Weighted cluster bounds for the Hubbard model on a chain with four-rings and four sites per cell at n = 1

Spin-½ electrons move on an infinite one-dimensional lattice with sites A, B, C and D in each cell. Each cell's bonds, with the far end's cell offset in brackets, are of four types:
  α: A–B
  β: A–C, A–C(1)
  γ: C–D
  δ: A–B(1), B–A(1)
Coordination numbers are 5 for A, 3 for B and C, and 1 for D.

  H = −Σ_bonds t T_ij + Σ_sites (U/2) q_i²,

with T_ij = Σ_σ (c†_iσ c_jσ + h.c.) and q_i = n_i − 1. Here t = 1 and U = 10. There is n = 1 electron per site, and e is the ground-state energy per site. How well do clusters of 2 to 8 sites, and stars, bound e from below?

Bounds are rounded outwards (lower ones down, upper ones up), and levels are rounded down unless marked “about”. Unless stated otherwise, gaps and percentages come from the printed numbers.

Single bonds. Sharing each site's terms equally among its bonds writes H as a sum of two-site operators h.
  α, 1 per cell (1 = A, 2 = B): h = −T_12 + q_1² + (5/3) q_2². With N = 0 to 4 electrons the lowest levels are 8/3, 4/3 − (1/3)√10 ≥ 0.2792, 4/3 − (2/3)√13 ≥ −1.0704, 4/3 − (1/3)√10 ≥ 0.2792 and 8/3.
  β, 2 per cell (1 = A, 2 = C): the same h as α.
  γ, 1 per cell (1 = C, 2 = D): h = −T_12 + (5/3) q_1² + 5 q_2². The levels are 20/3, 10/3 − (1/3)√34 ≥ 1.3896, 10/3 − (2/3)√34 ≥ −0.5540, 10/3 − (1/3)√34 ≥ 1.3896 and 20/3.
  δ, 2 per cell (1 = A, 2 = B): the same h as α.
The minima add, so e ≥ [−1.0704 + 2 × (−1.0704) − 0.554 + 2 × (−1.0704)]/4 = −1.4765.

Stars. Give each site its own terms and half of each of its bonds. Its neighbours then enter through a single orbital 2, with hopping ½√(Σt²).
  A: Σt² = 5 × 1², so h = −√1.25 T_12 + 5 q_1², with lowest level 2.5 − 1.5√5 ≥ −0.8542 at N = 2.
  B: Σt² = 3 × 1², so h = −√0.75 T_12 + 5 q_1², with lowest level 2.5 − 0.5√37 ≥ −0.5414 at N = 2.
  C: Σt² = 3 × 1², so h = −√0.75 T_12 + 5 q_1², with lowest level 2.5 − 0.5√37 ≥ −0.5414 at N = 2.
  D: Σt² = 1², so h = −0.5 T_12 + 5 q_1², with lowest level 2.5 − 0.5√29 ≥ −0.1926 at N = 2.
So e ≥ [−0.8542 − 0.5414 − 0.5414 − 0.1926]/4 = −0.5324.

Upper bounds come from trial states. Uncorrelated sites, filled at random so as to minimize just the on-site terms, have energy 0. A Hartree–Fock state (local spins up to 0.49, hardly any net spin) gives e ≤ −0.2871. Matrix-product states of bond dimension 16, 40 and 100 give e ≤ −0.3205, −0.3379 and −0.3411. A gap is the distance from a lower bound to −0.3411, relative to the energy 0.3411 gained over the uncorrelated sites.

Anderson's clusters. Averaging a ground state over the lattice's symmetries keeps its energy and gives equivalent terms equal means. So if a cluster operator h has the same total coefficient, for each type of term, as one cell of H, then 4e = ⟨h⟩, which is at least the lowest level λ of h over all sectors of particle number and Sᶻ. Particle–hole symmetry makes a chemical potential unnecessary. A cluster's means refer to the lowest state of h, or to a mixture if there are several. Several clusters (I, II, …) may share h, and then their λ add. In equal sharing, each of them counts once for every symmetric copy that it has per cell. The table gives the lower bound on e when each total is shared equally, and when the shares are optimized. Sites are named by position, so B1 is site B of cell 1.
row | sites | shape | bonds | largest sector | equal weights | optimized | gap | seconds
(a) | A0 B0 C0; A0 C0 D0; A0 B1 C1 | path; path; path | 1α 1β; 1β 1γ; 1β 1δ | 9 | −1.0695 | −0.9363 | 174% | 0.1
(b) | A0 C0 D0; A0 B0 A1 | path; path | 1β 1γ; 1α 1δ | 9 | −1.0185 | −0.9674 | 184% | <0.1
(c) | A0 B0 A1 C1; A0 B0 C0 D0 | 4-ring; path | 1α 2β 1δ; 1α 1β 1γ | 36 | −0.9394 | −0.6651 | 95% | 0.2
(d) | A0 B0 C0 D0; A0 A1 B1 A2 | path; star | 1α 1β 1γ; 1α 2δ | 36 | −0.9262 | −0.7300 | 114% | 0.1
(e) | A0 B0 A1 C1 D1 | 4-ring, one dangling site | 1α 2β 1γ 1δ | 100 | −0.6585 | −0.5960 | 75% | <0.1
(f) | A0 B0 A1 B1 C1 D1 | three 4-rings, one dangling site | 2α 2β 1γ 2δ | 400 | −0.5443 | −0.5443 | 60% | <0.1
(g) | A0 A1 B1 C1 D1 A2 | 4-ring, two dangling sites | 1α 2β 1γ 2δ | 400 | −0.5111 | −0.4934 | 45% | 0.3
(h) | A0 B0 C0 A1 B1 C1 D1 | three 4-rings, two dangling sites | 2α 3β 1γ 2δ | 1225 | −0.5680 | −0.5232 | 53% | 1
(i) | A0 B0 A1 B1 C1 D1 A2 | three 4-rings, two dangling sites | 2α 2β 1γ 3δ | 1225 | −0.4936 | −0.4454 | 31% | 1
(j) | A0 A1 B1 C1 D1 A2 C2 D2 | two 4-rings, two dangling sites | 1α 4β 2γ 2δ | 4900 | −0.4722 | −0.4718 | 38% | 7
With equal weights (h) loses to some smaller cluster. Optimized, (i) with 7 sites beats every equal-weight row. At equal size, optimized (g) beats (f) despite having fewer bonds.

Number the sites as listed, from 1. Row (a) has bonds α 12, β 13 in I, β 12, γ 23 in II and β 13, δ 12 in III. Its optimized weights round to
  h on I = −T_12 − 0.45 T_13 + 1.69 q_1² + 1.67 q_2² + 0.13 q_3².
  h on II = −0.65 T_12 − T_23 − 0.08 q_1² + 4.62 q_2² + 5 q_3².
  h on III = −0.9 T_13 − 2 T_12 + 3.39 q_1² + 3.33 q_2² + 0.25 q_3².
With 0, 1, 2, … electrons the lowest levels are about 3.49, 0.77, −0.92, −1.060, −0.92, 0.77, 3.49 on I; 9.54, 3.68, −0.569, −0.565, −0.569, 3.68, 9.54 on II; 6.97, 1.53, −1.86, −2.120, −1.86, 1.53, 6.97 on III. The proved minima give e ≥ [−1.0597 − 0.5695 − 2.1198]/4 ≥ −0.9373. A separate certificate, not shown, has less rounded coefficients, and its own minima over all particle numbers give −0.9363.

Row (e) has bonds α 12, β 14 34, γ 45, δ 23. Its optimized weights round to
  h = −T_12 − 0.68 T_14 − 1.32 T_34 − T_45 − 2 T_23 − 0.13 q_1² + 5.13 q_3² + 5 q_2² + 5 q_4² + 5 q_5².
The levels are about 20.00, 12.38, 6.09, 1.24, −2.384, −2.384, −2.384, 1.24, 6.09, 12.38, 20.00. The proved minimum gives e ≥ −2.3844/4 = −0.5961. A separate certificate with less rounded coefficients gives −0.5960.

Row (g) has bonds α 23, β 14 24, γ 45, δ 13 36. Its optimized weights round to
  h = −T_23 − 1.1 T_14 − 0.9 T_24 − T_45 − 1.29 T_13 − 0.71 T_36 + 3.41 q_1² + 1.68 q_2² − 0.09 q_6² + 5 q_3² + 5 q_4² + 5 q_5².
The levels are about 20.00, 13.38, 7.45, 2.81, −0.37, −1.974, −1.974, −1.974, −0.37, 2.81, 7.45, 13.38, 20.00. The proved minimum gives e ≥ −1.9742/4 ≥ −0.4936. A separate certificate with less rounded coefficients gives −0.4934.

Row (i) has bonds α 12 34, β 15 35, γ 56, δ 14 23 47. In its certificate, h is the sum over rows of the coefficient times the average of the operators.
operators | equal share | mean at equal shares (uncertified) | optimized coefficient, rounded
T_ij on α bonds, total −1:
  T_12 | 1/2 | 0.37 | −0.35
  T_34 | 1/2 | 0.28 | −0.65
T_ij on β bonds, total −2:
  T_15 | 1/2 | 0.64 | −1.09
  T_35 | 1/2 | 0.57 | −0.91
T_ij on δ bonds, total −2:
  T_14 | 1/3 | 0.51 | −1.1
  T_23 | 1/3 | 0.76 | −0.33
  T_47 | 1/3 | 0.97 | −0.57
q_i² on A, total 5:
  q_1² | 1/3 | 0.10 | 3.24
  q_3² | 1/3 | 0.10 | 1.83
  q_7² | 1/3 | 0.08 | −0.07
q_i² on B, total 5:
  q_2² | 1/2 | 0.07 | 0.28
  q_4² | 1/2 | 0.11 | 4.72
The terms that leave no choice add −T_56 + 5 q_5² + 5 q_6².
The levels are about 20.00, 13.55, 7.96, 3.39, 0.32, −1.42, −1.781, −1.782, −1.781, −1.42, 0.32, 3.39, 7.96, 13.55, 20.00. The proved minimum gives e ≥ −1.7817/4 ≥ −0.4455. A separate certificate with less rounded coefficients gives −0.4454. Equal weights let ⟨T_47⟩ exceed ⟨T_14⟩ by 0.46, and the optimum brings both to about 0.68.

Reweighting (i) gains 0.0482, or 32% of its gap at equal weights. By the unrounded bounds of separate runs, reweighting only q_i² gives 28% of that gain and only T_ij gives 13%.

The gap 0.1043 of (i) splits among the terms of H by the difference of their uncertified means:
term | coefficient per site | mean in the bound | in the best trial state | part of the gap
T_ij on α bonds | −0.25 | 0.334 | 0.397 | −0.016
T_ij on β bonds | −0.5 | 0.517 | 0.345 | 0.086
T_ij on γ bonds | −0.25 | 0.563 | 0.650 | −0.022
T_ij on δ bonds | −0.5 | 0.684 | 0.412 | 0.136
q_i² on A | 1.25 | 0.093 | 0.086 | −0.009
q_i² on B | 1.25 | 0.095 | 0.058 | −0.046
q_i² on C | 1.25 | 0.086 | 0.063 | −0.029
q_i² on D | 1.25 | 0.029 | 0.032 | 0.004

Result: −0.4454 ≤ e ≤ −0.3411, a gap of 31%. The lower bound comes from the separate certificate for row (i). The best mean-field energy found, −0.2871, is too high by 0.0540 to 0.1583.